Moment hierarchy for the spin-1/2 Heisenberg model on a five-coordinated tetragonal net, J = (1, 0.4, 0.4)

Spins 1/2 sit on an infinite five-coordinated tetragonal net. Its 3D cell has four sites (A1 to A4), and A2(1,1,1) is A2 shifted by (1,1,1) cells. Each cell's ten bonds form three symmetry classes:
class 1, J₁ = 1: A1–A2, A1–A3, A2–A4, A3–A4 (making squares)
class 2, J₂ = 0.4: A1–A2(1,1,1), A1–A3(0,0,1), A2–A4(−1,0,0), A3–A4(0,1,0) (making squares)
class 3, J₃ = 0.4: A1–A4, A2–A3 (making dimers)
H = Σ J Sᵢ·Sⱼ counts each bond once, with ħ = 1. Bound the ground-state energy per site, e.

Bounds and proved ranges are rounded outwards (lower ends down, upper ends up), and a tiny safety margin can shift even round values. Gaps and percentages come from the printed numbers.

Let c₁, c₂, c₃ be the means of ⟨S·S⟩ over each class. Then e = c₁ + 0.4 c₂ + 0.2 c₃. Squares give a first bound. Their four-spin terms cancel by S×S = iS, and an unbonded pair is given its extreme S·S.
Let S be A1's spin, and L₁ the sum over A2, A3, L₂ the sum over A2(1,1,1), A3(0,0,1) and L₃ the spin of A4. For U = −2.2 S − 0.5 L₁ − 0.18 L₂ − 0.03 L₃ + iS×(L₁ + 0.36 L₂ + 0.07 L₃) and V = 1.1 + S·(L₁ + 0.36 L₂ + 0.07 L₃),
  0 ≤ U†·U + V² = 4.84 + 6.8 S·L₁ + 2.9088 S·L₂ + 0.5849 S·L₃ + L₁² + 0.72 L₁·L₂ + 0.135 L₁·L₃ + 0.1296 L₂² + 0.0486 L₂·L₃ + 0.004575 L₃².
On average S·L₁ = 2c₁, S·L₂ = 2c₂, S·L₃ = c₃, L₁² = 1.5 + 2c₃, L₁·L₂ ≤ 1, L₁·L₃ = 2c₁, L₂² ≤ 2, L₂·L₃ ≤ 0.5 and L₃² = 0.75, so 13.87 c₁ + 5.8176 c₂ + 2.5849 c₃ ≥ −1175509/160000.
At the same site, for U = 0.41 S + 1.51 L₁ − 0.47 L₂ + 1.24 L₃ + iS×(L₁ − 0.32 L₂ + 0.83 L₃) and V = 0.6 + S·(L₁ − 0.32 L₂ + 0.83 L₃),
  0 ≤ U†·U + V² = 0.486075 + 3.6382 S·L₁ − 0.3086 S·L₂ + 2.7017 S·L₃ + 3.0301 L₁² − 1.8994 L₁·L₂ + 4.9898 L₁·L₃ + 0.2977 L₂² − 1.564 L₂·L₃ + 2.054275 L₃².
On average S·L₁ = 2c₁, S·L₂ = 2c₂, S·L₃ = c₃, L₁² = 1.5 + 2c₃, L₁·L₂ ≥ −3, L₁·L₃ = 2c₁, L₂² ≤ 2, L₂·L₃ ≥ −1.5 and L₃² = 0.75, so 17.256 c₁ − 0.6172 c₂ + 8.7619 c₃ ≥ −486769/32000.
Multiplying by 0.06904 and 0.002458 and adding gives e ≥ −0.54463 + R, with the remainder R = −0.00000005 c₁ − 0.00014 c₂ + 0.000002 c₃ (rounded away from zero). Since c₁ ≤ 1/4, c₂ ≤ 1/4 and c₃ ≥ −3/4, R ≥ −0.00004. So e ≥ −0.5447.

Any state bounds e from above. These repeat a unit along the given cell vectors, perhaps with commuting or disjoint gates on top, so that interval arithmetic can evaluate them on the infinite lattice.
optimized unit | repeated by | e ≤
four unentangled spins | (1,0,0) (0,1,0) (0,0,1) | −0.3 + 10⁻⁶
four spins with 10 commuting gates exp(−iθSᶻSᶻ), one a bond, in local axes | (1,0,0) (0,1,0) (0,0,1) | −0.4260
one 16-site cluster | (1,2,1) (1,0,1) (1,0,−1) | −0.4537
one 16-site cluster joined by four 4-site gates | (1,2,1) (1,0,1) (1,0,−1) | −0.4579

The matrix ⟨P†Q⟩ over any list of operators is positive semidefinite in every state. A ground state averaged over symmetries keeps its energy, so entries can be equated under translations and 8 point operations, and many vanish or coincide by spin symmetries and time reversal. Optimizing over the remaining entries, or moments, is a semidefinite program, whose dual certificate is verified in interval arithmetic. The list is centred on A1, with 1 included, and reach is the sum of an operator's sites' distances from the centre, in bonds. For example, with A1, A2, A3(0,0,1) as sites 0 to 2, the matrix's real part, summed over components, includes
P \ Q | S₀ | S₁ | S₂ | iS₀×S₁ | iS₀×S₂
S₀ | 3/4 | c₁ | c₂ | −c₁ | −c₂
S₁ | c₁ | 3/4 | ⟨S₁·S₂⟩ | c₁ | 0
S₂ | c₂ | ⟨S₁·S₂⟩ | 3/4 | 0 | c₂
iS₀×S₁ | −c₁ | c₁ | 0 | 3/8 − (1/2)c₁ | (1/2)⟨S₁·S₂⟩
iS₀×S₂ | −c₂ | 0 | c₂ | (1/2)⟨S₁·S₂⟩ | 3/8 − (1/2)c₂

rung | operators added (how many) | moments | e ≥ | relative gap to −0.4579 | uncertified c₁, c₂, c₃ | seconds
1 | Sᵢ to reach 1 (6) | 7 | −0.9001 | 97% | −0.75, −0.75, 0.75 | <0.1
2 | Sᵢ to reach 3 (55) | 104 | −0.9001 | 97% | −0.75, −0.75, 0.75 | <0.1
3 | Sᵢ·Sⱼ on bonds to reach 4 (28) | 197 | −0.5794 | 27% | −0.45, −0.44, 0.25 | <0.1
4 | Sᵢ×Sⱼ on bonds to reach 4 (28) | 377 | −0.4846 | 5.8% | −0.45, −0.20, 0.24 | 0.1
5 | rank-2 SᵢSⱼ on bonds to reach 4 (28) | 377 | −0.4846 | 5.8% | −0.45, −0.20, 0.24 | 0.1
6 | products of spins two steps apart to reach 2 (60) | 806 | −0.4790 | 4.6% | −0.45, −0.18, 0.23 | 0.4
7 | three-spin products to reach 2 (40) | 1087 | −0.4775 | 4.3% | −0.45, −0.18, 0.24 | 0.9
8 | Sᵢ to reach 4 (112); Sᵢ×Sⱼ on bonds to reach 6 (98); products of spins two steps apart to reach 3 (96); three-spin products to reach 3 (100) | 4253 | −0.4725 | 3.2% | −0.46, −0.16, 0.24 | 30
Rank 2 is the symmetric traceless part of the tensor product, and pairs two steps apart get all three products. Three-spin products live on connected triples, as Sᵢ(Sⱼ·Sₖ) and Sᵢ·(Sⱼ×Sₖ). The levels of a three-arm star require 2c₁ + c₂ ≥ −1.25, but rungs 1, 2 and 3 have −2.25, −2.25 and −1.34. Rung 4 has −1.10.

Starting from rung 7's −0.4775, each group of operators is either dropped or extended by one shell, and the extensions' gains were used to choose rung 8:
operators | e ≥ if dropped | next reach (how many) | moments | e ≥ if extended
Sᵢ | −0.4896 | 4 (112) | 1926 | −0.4757
Sᵢ·Sⱼ on bonds | −0.4776 | 5 (67) | 1504 | −0.4770
Sᵢ×Sⱼ on bonds | −0.4878 | 5 (67) | 1918 | −0.4753
rank-2 SᵢSⱼ on bonds | −0.4775 | 5 (67) | 2335 | −0.4775
products of spins two steps apart | −0.4799 | 3 (96) | 1497 | −0.4768
three-spin products | −0.4790 | 3 (100) | 1508 | −0.4757
Dropping Sᵢ costs most, 0.0121 or 62% of that rung's gap. Of the extensions that were run, that of Sᵢ×Sⱼ on bonds gains most, 0.0022 or 11% of that rung's gap. Adding Sᵢ·Sⱼ on bonds gained 0.3207 at first, but only 0.0001 of that is lost by dropping them now.

Rung 8 raises the −0.5447 worked out above to −0.4725, with a separate certificate that isn't printed. So −0.4725 ≤ e ≤ −0.4579, which is 0.1579 to 0.1725 below the unentangled state's −0.3. Diagonalizing 20 sites with periods (2,2,1) (1,0,1) (0,1,2) gives an uncertified −0.4787, which the lower bound rules out for the infinite lattice. Minimizing and maximizing a mean under rung 7 and e ≤ −0.4579 bounds it too.
symmetry-averaged mean | rung 8, uncertified | best trial state | proved range
c₁ | −0.456 | −0.461 | −0.499 to −0.370
c₂ | −0.160 | −0.115 | −0.314 to −0.023
c₃ | 0.238 | 0.244 | ≥ 0.137
S·S on A1–A4(0,1,1) (2 steps) | 0.098 | not run | −0.100 to 0.217
S·S on A1–A4(−1,0,0) (2 steps) | 0.109 | not run | −0.005 to 0.206
S·S on A1–A2(1,1,0) (3 steps) | −0.090 | not run | −0.244 to 0.104
S·S on A1–A2(1,0,1) (3 steps) | −0.098 | not run | not run
S·S on A1–A4(1,1,0) (4 steps) | 0.080 | not run | not run

At other values of the spin S, rung 7 and a state with commuting gates, its repeating unit and angles chosen afresh for each row, give these bounds, beside the rung's uncertified means, all divided by S²:
S | e/S² ≥ | e/S² ≤ | relative gap | c₁ | c₂ | c₃ | S·S on A1–A4(0,1,1)
1 | −1.5176 | −1.4306 | 6.1% | −1.33 | −0.94 | 0.96 | 0.76
3/2 | −1.4035 | −1.3495 | 4.0% | −1.21 | −0.97 | 0.97 | 0.84
2 | −1.3496 | −1.3105 | 3.0% | −1.15 | −0.99 | 0.98 | 0.88
5/2 | −1.3182 | −1.2877 | 2.4% | −1.12 | −0.99 | 0.98 | 0.91
3 | −1.2977 | −1.2726 | 2.0% | −1.10 | −0.99 | 0.98 | 0.92